OHe⁹⁺ at a bond length of 0.8, lowest π state: a two-sided bound from Temple's inequality, and the terms that raise the lower bound

An electron moves around two fixed nuclei on the z axis: A, of charge 8, at z = −0.4, and B, of charge 2, at z = 0.4. Its distances are a from A and b from B. E is the lowest level with angular momentum 1 about the z axis. In atomic units, without the constant Coulomb energy between A and B,
  H = −∇²/2 + V, with V = −8/a − 2/b.
The task is to bound E from both sides, without a basis set. Proved bounds are rounded outwards at each step, starting from unrounded values. The window and the final percentages come from the printed energies, and a number after “at most” is rounded up.

Use the prolate spheroidal coordinates λ = 5(a + b)/4 and μ = 5(a − b)/4, and let p = λ² − μ², so that λ ≥ 1, −1 ≤ μ ≤ 1 and V = 15μ/p − 25λ/p. The lowest state is unique and has no nodes beyond those that its symmetry forces, so it is χ times a function of λ and μ, where χ = x + iy. As ∇²χ = 0, ∇²(χf) = χΔf, where Δf = ∇²f + 2∇χ·∇f/χ. Then
  |∇λ|² = 25(λ² − 1)/(4p), |∇μ|² = 25(1 − μ²)/(4p), ∇λ·∇μ = 0, Δλ = 25λ/p, Δμ = −25μ/p.

Let E₁ be the next level among states of this form, or the start of their continuum if there is none. On these states (H − E)(H − E₁) ≥ 0, as no level lies between. For a trial state with mean ⟨H⟩ < E₁ and variance σ² = ⟨H²⟩ − ⟨H⟩², that gives
  ⟨H⟩ − σ²/(E₁ − ⟨H⟩) ≤ E ≤ ⟨H⟩ (Temple's inequality).
E₁ may be replaced by a proved lower bound that is still above ⟨H⟩, but not by a variational estimate, which is too high. So first bound E₁ from below.

Give the nuclei shares κ₁ and κ₂ of the kinetic energy, with κ₁ + κ₂ = 1. The two parts are hydrogen-like, with levels −32/(κ₁n²) and −2/(κ₂n²) for n ≥ 2. At the best split, these add up to −(8/n₁ + 2/n₂)²/2. By Weyl's inequality, n₁ = n₂ = 2 bounds the lowest level, and n₁ = 3, n₂ = 2 the second. This proves E₁ ≥ −121/18 ≥ −6.73.

That argument ignores how much the two nuclei's lowest orbitals overlap. The Birman–Schwinger principle uses it. Let T = (k² − ∇²)/2. The eigenvalues of T⁻¹(1/a) are 1/(kn) for n ≥ 2, and the largest belongs to the Sturmian χ exp(−ka). So in the inner product ⟨f|T|g⟩,
  kT⁻¹(8/a + 2/b) ≤ 10/3 + (8Π₁ + 2Π₂)/6,
where Π₁ and Π₂ project on the two nuclei's Sturmians. Their overlap is O = (1 + w + w²/3) exp(−w), with w = 0.8k, so the second largest eigenvalue of 8Π₁ + 2Π₂ is Λ = 5 − √(9 + 16O²). At most one level lies below −k²/2 if 10/3 + Λ/6 ≤ k. Iterate, working from unrounded values and rounding k up:
  k | O | Λ | 10/3 + Λ/6
  3.67 | 0.3614 | 1.6698 | 3.6116
  3.62 | 0.3697 | 1.6554 | 3.6092
  3.61 | 0.3713 | 1.6524 | 3.6087
The condition holds at k = 3.61, which proves E₁ ≥ −6.52.

The better of these is E₁ ≥ −6.52. Now take ψ = χP exp(−S). For any function g,
  H(χg exp(−S)) = χ(Wg + ∇S·∇g − Δg/2) exp(−S), with W = V + ΔS/2 − |∇S|²/2.
The variance is the mean square of Hψ/ψ − ⟨H⟩, the deviation of the local energy. Each round shows how much of it lies in a few regions, but chooses its term by scanning a fixed list of 15 terms for P and 3 for S, with S limited to three terms in all. A constant in a denominator is tried at two values, and the better is used. Terms are ranked by the lower bound that they give. The best term, one of the next four, the one with the lowest ⟨H⟩ and a few drawn at random are shortlisted and optimized more thoroughly, and the best of them is kept. A large variational calculation, which is no part of the proof, is done first to set the regions and the constants, to measure gains and to judge when to stop.
The tables below are only computed. Those of the shortlists use unrounded values, and leave out near-ties with the best. For each state that is kept, P is optimized again after S is rounded, and ⟨H⟩ and σ² are enclosed by quadrature with rigorous error bounds.

Start with S = 1.71λ + 1.46μ and P = 1. The local energy is
  W = −9.1378125(λ² − 1)/p − 6.66125(1 − μ²)/p − 3.625λ/p − 3.25μ/p,
so its mean and variance follow from those of its terms, which are shown rounded:
  term | mean | covariances with the terms so far
  (λ² − 1)/p | 0.745952 | 0.03107
  (1 − μ²)/p | 0.254048 | −0.03107, 0.03107
  λ/p | 0.637789 | −0.02836, 0.02836, 0.06776
  μ/p | −0.185455 | 0.00705, −0.00705, −0.04921, 0.05383
Then ⟨H⟩ ≈ −10.21790 and σ² ≤ 0.0944. Temple's correction is at most 0.0944/3.69 ≤ 0.0256, which proves −10.2436 ≤ E ≤ −10.2179.

Round 1. Of five regions, which may overlap, those with the most variance are:
  region | probability | share of σ² | mean deviation there
  a < 0.3 | 10% | 11% | 0.02
  b < 0.5 | 3% | 61% | −1.1
  μ > 0.1 | 7% | 72% | −0.65
With S = αλ + βμ, some shortlisted terms for P have these values of ∇S·∇g − Δg/2:
  g = μ⁶: (75(9μ⁶ − 5μ⁴) + 150β(μ⁵ − μ⁷))/(4p)
  g = μ²/λ: (−25/λ + 25μ²/λ³ + 25αμ²/λ² + 50βμ/λ + 150μ²/λ − 25αμ² − 50βμ³/λ)/(4p)
  g = μ²: (25(5μ² − 1) + 50β(μ − μ³))/(4p)
  g = μ⁴: (50(7μ⁴ − 3μ²) + 100β(μ³ − μ⁵))/(4p)
With all the parameters optimized again for each shortlisted term:
  term | its coefficient | ⟨H⟩ | σ² | lower bound
  μ⁶ in P | 0.021 | −10.220014 | 0.0757 | −10.2405
  μ²/λ in P | 0.094 | −10.221970 | 0.0498 | −10.23543
  μ³ in S | 0.041 | −10.221121 | 0.0659 | −10.2389
  μ² in P | 0.12 | −10.224954 | 0.0153 | −10.22907
  μ⁴ in P | 0.038 | −10.221761 | 0.0596 | −10.2379
Keep μ² in P. Rounded, S = 1.71λ + 1.31μ and P = 1 + 0.12μ².
Then ⟨H⟩ ≈ −10.224737 and σ² ≤ 0.0162. Temple's correction is at most 0.0162/3.70 ≤ 0.00438, which proves −10.22912 ≤ E ≤ −10.22473.

Round 2. Of five regions, which may overlap, those with the most variance are:
  region | probability | share of σ² | mean deviation there
  b < 0.5 | 3% | 20% | 0.02
  λ > 2.83 | 9% | 34% | 0.24
  μ > 0.1 | 9% | 23% | 0.03
With S = αλ + βμ, some shortlisted terms for P have these values of ∇S·∇g − Δg/2:
  g = λ³: (75(λ − 3λ³) + 75α(λ⁴ − λ²))/(4p)
  g = 1/(1 + λ): (25α(1 − λ²)/(1 + λ)² + 50λ/(1 + λ)² + 25(1 − λ²)/(1 + λ)³)/(4p)
  g = λ²: (25 − 50αλ − 125λ² + 50αλ³)/(4p)
  g = λ: (25α(λ² − 1) − 50λ)/(4p)
With all the parameters optimized again for each shortlisted term:
  term | its coefficient | ⟨H⟩ | σ² | lower bound
  μ² in S | 0.079 | −10.225023 | 0.0140 | −10.22880
  λ³ in P | −0.0021 | −10.226098 | 0.00757 | −10.22814
  1/(1 + λ) in P | −0.29 | −10.226252 | 0.00486 | −10.22756
  λ² in P | −0.013 | −10.226193 | 0.00604 | −10.22782
  λ in P | 0.27 | −10.226005 | 0.00716 | −10.22794
Keep 1/(1 + λ) in P. Rounded, S = 1.765λ + 1.31μ and P = 1 + 0.105μ² − 0.29/(1 + λ).
Then ⟨H⟩ ≈ −10.226237 and σ² ≤ 0.00494. Temple's correction is at most 0.00494/3.70 ≤ 0.00134, which proves −10.22758 ≤ E ≤ −10.22623.

Round 3. Of five regions, which may overlap, those with the most variance are:
  region | probability | share of σ² | mean deviation there
  a < 0.3 | 10% | 15% | −0.032
  b < 0.5 | 3% | 52% | 0.02
  μ > 0.1 | 9% | 59% | 0.03
With S = αλ + βμ, some shortlisted terms for P have these values of ∇S·∇g − Δg/2:
  g = 1/λ²: (75/λ⁴ + 50α/λ³ + 25/λ² − 50α/λ)/(4p)
  g = μ³: (75(3μ³ − μ) + 75β(μ² − μ⁴))/(4p)
With all the parameters optimized again for each shortlisted term:
  term | its coefficient | ⟨H⟩ | σ² | lower bound
  μ³ in S | −0.024 | −10.2264022 | 0.00119 | −10.226723
  1/λ² in P | no gain (meaning under about 1% of what is left to gain)
  μ²/λ in P | −0.0081 | −10.2262814 | 0.00467 | −10.22754
  μ² in S | 0.073 | −10.2262731 | 0.00399 | −10.227349
  μ³ in P | 0.026 | −10.2264144 | 9.39×10⁻⁴ | −10.226668
Keep μ³ in P. Rounded, S = 1.765λ + 1.317μ and P = 1 + 0.128μ² − 0.29/(1 + λ) + 0.026μ³.
Then ⟨H⟩ ≈ −10.2264096 and σ² ≤ 9.69×10⁻⁴. Temple's correction is at most 9.69×10⁻⁴/3.70 ≤ 2.62×10⁻⁴, which proves −10.226672 ≤ E ≤ −10.226409.

Round 4. Of five regions, which may overlap, those with the most variance are:
  region | probability | share of σ² | mean deviation there
  b < 0.5 | 3% | 40% | 0.01
  μ < −0.8 | 13% | 18% | −0.022
  μ > 0.1 | 9% | 46% | 0.027
With S = αλ + βμ, some shortlisted terms for P have these values of ∇S·∇g − Δg/2:
  g = λμ: (25αμ(λ² − 1) + 25βλ(1 − μ²))/(4p)
With all the parameters optimized again for each shortlisted term:
  term | its coefficient | ⟨H⟩ | σ² | lower bound
  μ²/λ in P | −0.0066 | −10.2264244 | 8.49×10⁻⁴ | −10.226653
  μ⁴ in P | 0.013 | −10.2264272 | 3.54×10⁻⁴ | −10.226523
  λμ in P | −0.0061 | −10.2264145 | 8.66×10⁻⁴ | −10.226648
  μ⁴ in S | −0.013 | −10.2264303 | 3.28×10⁻⁴ | −10.226519
  λ² in P | −0.0047 | −10.2264437 | 7.03×10⁻⁴ | −10.226633
Keep μ⁴ in S, although λ² in P gives a lower ⟨H⟩. Rounded, S = 1.765λ + 1.323μ − 0.013μ⁴ and P = 1 + 0.124μ² − 0.285/(1 + λ) + 0.038μ³.
Then ⟨H⟩ ≈ −10.22643129 and σ² ≤ 3.28×10⁻⁴. Temple's correction is at most 3.28×10⁻⁴/3.70 ≤ 8.87×10⁻⁵, which proves −10.2265200 ≤ E ≤ −10.2264312.

Round 5. Of five regions, which may overlap, those with the most variance are:
  region | probability | share of σ² | mean deviation there
  b < 0.5 | 3% | 16% | −0.011
  λ > 2.83 | 8% | 37% | 0.033
  μ < −0.8 | 13% | 26% | −0.011
With S = αλ + βμ + γμ⁴, some shortlisted terms for P have these values of ∇S·∇g − Δg/2:
  g = μ²/λ: (25(7μ² − 1)/λ − 25μ²(λ² − 1)/λ³ + 50β(μ − μ³)/λ + 200γ(μ⁴ − μ⁶)/λ − 25αμ²(λ² − 1)/λ²)/(4p)
  g = μ: (25β(1 − μ²) + 100γ(μ³ − μ⁵) + 50μ)/(4p)
  g = λμ: (25αμ(λ² − 1) + 25βλ(1 − μ²) + 100γλ(μ³ − μ⁵))/(4p)
  g = λ²: (25 − 50αλ − 125λ² + 50αλ³)/(4p)
  g = λ: (25α(λ² − 1) − 50λ)/(4p)
With all the parameters optimized again for each shortlisted term:
  term | its coefficient | ⟨H⟩ | σ² | lower bound
  μ²/λ in P | −0.0072 | −10.22643878 | 2.33×10⁻⁴ | −10.2265017
  μ in P | 0.072 | −10.22643499 | 2.63×10⁻⁴ | −10.2265060
  λμ in P | −0.0045 | −10.22643143 | 2.84×10⁻⁴ | −10.2265081
  λ² in P | −0.0048 | −10.22645692 | 1.01×10⁻⁴ | −10.2264841
  λ in P | −0.056 | −10.22645363 | 1.21×10⁻⁴ | −10.2264863
Keep λ² in P. Rounded, S = 1.738λ + 1.323μ − 0.013μ⁴ and P = 1 + 0.127μ² − 0.22/(1 + λ) + 0.0393μ³ − 0.0048λ².
Then ⟨H⟩ ≈ −10.22645631 and σ² ≤ 1.06×10⁻⁴. Temple's correction is at most 1.06×10⁻⁴/3.70 ≤ 2.87×10⁻⁵, which proves −10.2264851 ≤ E ≤ −10.2264563.
The last table's best bound is within the search's tolerance of the large calculation's E, so stop here.

The window is 2.9×10⁻⁵ wide, at most 2.9×10⁻⁶ of the binding energy below the continuum for this symmetry at 0. The large variational calculation gives E ≈ −10.2264616 and E₁ ≤ −5.52 (computed). So 82% of the window lies below E, and a better bound on E₁ could cut Temple's correction by at most 22%.